Bounds on the spin states of two spin-1/2 ions joined by two ligands at 105°

The cluster has six orbitals and 10 electrons, with model parameters in eV:
- ions A and B: orbital d₁ at ε = −1; U = 3
- ligands L and M: orbitals x and y at ε = −6; U = 3, J = 0.6
Each atom has Σ εᵢnᵢ + U Σ nᵢ↑nᵢ↓, plus Kanamori's (U − 5J/2)nᵢnⱼ − 2J Sᵢ·Sⱼ + J(c†ᵢ↑c†ᵢ↓cⱼ↓cⱼ↑ + h.c.) for each pair of its orbitals. The hopping −t Σσ (c†ᵢσ cⱼσ + h.c.) has t = 0.79 for A(d₁)–L(x) and A(d₁)–M(x); t = −0.79 for B(d₁)–L(x) and B(d₁)–M(x); t = 0.61 for A(d₁)–L(y), B(d₁)–L(y), A(d₁)–M(y) and B(d₁)–M(y).

E(S) is this finite model's lowest energy with total spin S, measured from −26 eV, the rounded minimum without hopping. Which spin is lowest, and how much of the Hilbert space does a proof need?

Bounds are rounded outwards (lower ones down, upper ones up, after a tiny safety margin that can shift even round values). Differences and percentages come from the printed numbers.

Write n(s) for an atom with n electrons and spin s. The atomic multiplets used below are
- A and B: 0(0) at 0; 1(1/2) at −1; 2(0) at 1
- L and M: 2(1) at −10.8; 2(0) at −9.6 and −8.4; 3(1/2) at −12; 4(0) at −12

Sort the states of spin S into classes by the multiplet on each atom, merging classes that differ by a symmetry of the bond pattern. If a state's parts have lengths xₖ, then ⟨H⟩ ≥ Σ fₖxₖ² − 2Σ τₖₗxₖxₗ, where fₖ is class k's atomic energy and τₖₗ, for l < k, is the norm of the hopping between two classes. So this comparison matrix's lowest eigenvalue bounds E(S) from below. The matrix has six classes for S = 0 and four classes for S = 1.

class | A L M B | f | τ to earlier rows, S = 0 | τ to earlier rows, S = 1 | x² at the bound, S = 0 | true weight
1 | 1(1/2) 4(0) 4(0) 1(1/2) | 0 | – | – | 0.473 | 0.608
2 | 2(0) 4(0) 3(1/2) 1(1/2) | 2 | 2.00 to 1 | 2.00 to 1 | 0.407 | 0.342
3 | 2(0) 4(0) 4(0) 0(0) | 3 | 2.00 to 2 | no such state | 0.069 | 0.012
4 | 2(0) 3(1/2) 3(1/2) 2(0) | 4 | 1.58 to 2 | 1.58 to 2 | 0.030 | 0.026
5 | 2(0) 4(0) 2(1) 2(0) | 5.2 | no such state | 1.41 to 2 | – | –
6 | 2(0) 4(0) 2(0) 2(0) | 6.4 | 1.41 to 2 | no such state | 0.012 | 0.011
7 | 2(0) 4(0) 2(0) 2(0) | 7.6 | 1.41 to 2 | no such state | 0.009 | 0.001

With their entries unrounded, the matrices' lowest eigenvalues are at least −1.852 and −1.469. Next, keep all states below a cut in f. Alone they give an upper bound. Keeping their coupling to the rest, whose own block is replaced by floors from its comparison matrix, gives a lower bound. For S = 0 the cuts keep 1, 9 and 15 of 21 states. The last row is a verified diagonalization, and the others took 0.06 s in all.

method | E(0) | E(1)
classes by charge alone | ≥ −1.792 | ≥ −1.469
classes by multiplet | ≥ −1.852 | ≥ −1.469
cut at 1 eV | [−1.852, 0.001] | [−1.469, 0.001]
cut at 3 eV | [−1.475, −1.232] | [−1.427, −1.232]
cut at 6 eV | [−1.475, −1.381] | [−1.427, −1.426]
all states | [−1.4750, −1.4749] | [−1.4265, −1.4264]

For S = 0 the multiplet bound misses the last row's upper end by 0.3771 eV, or 26% of |E(0)|, which measures the gain from hopping. Making the true state's couplings between classes all negative changes nothing, so the slack comes from its parts not attaining the norms and floors. Finer classes needn't help: for S = 0, splitting the charge classes by multiplet lowers the bound. The ground state is a singlet, and the triplet is 48.4 to 48.6 meV higher. Given its upper bound, the rows down to classes by charge alone already exclude the other spin shown.

With every hopping scaled, the bound by multiplet and a numerical eigenvector give these brackets.

factor | E(0) | E(1) | width/|E(0)|
0.25 | [−0.1262, −0.1207] | [−0.12092, −0.12031] | 4.6%
0.5 | [−0.510, −0.447] | [−0.4487, −0.4420] | 14%
1.5 | [−3.522, −2.758] | [−2.711, −2.617] | 28%
2 | [−5.301, −4.163] | [−4.045, −3.894] | 27%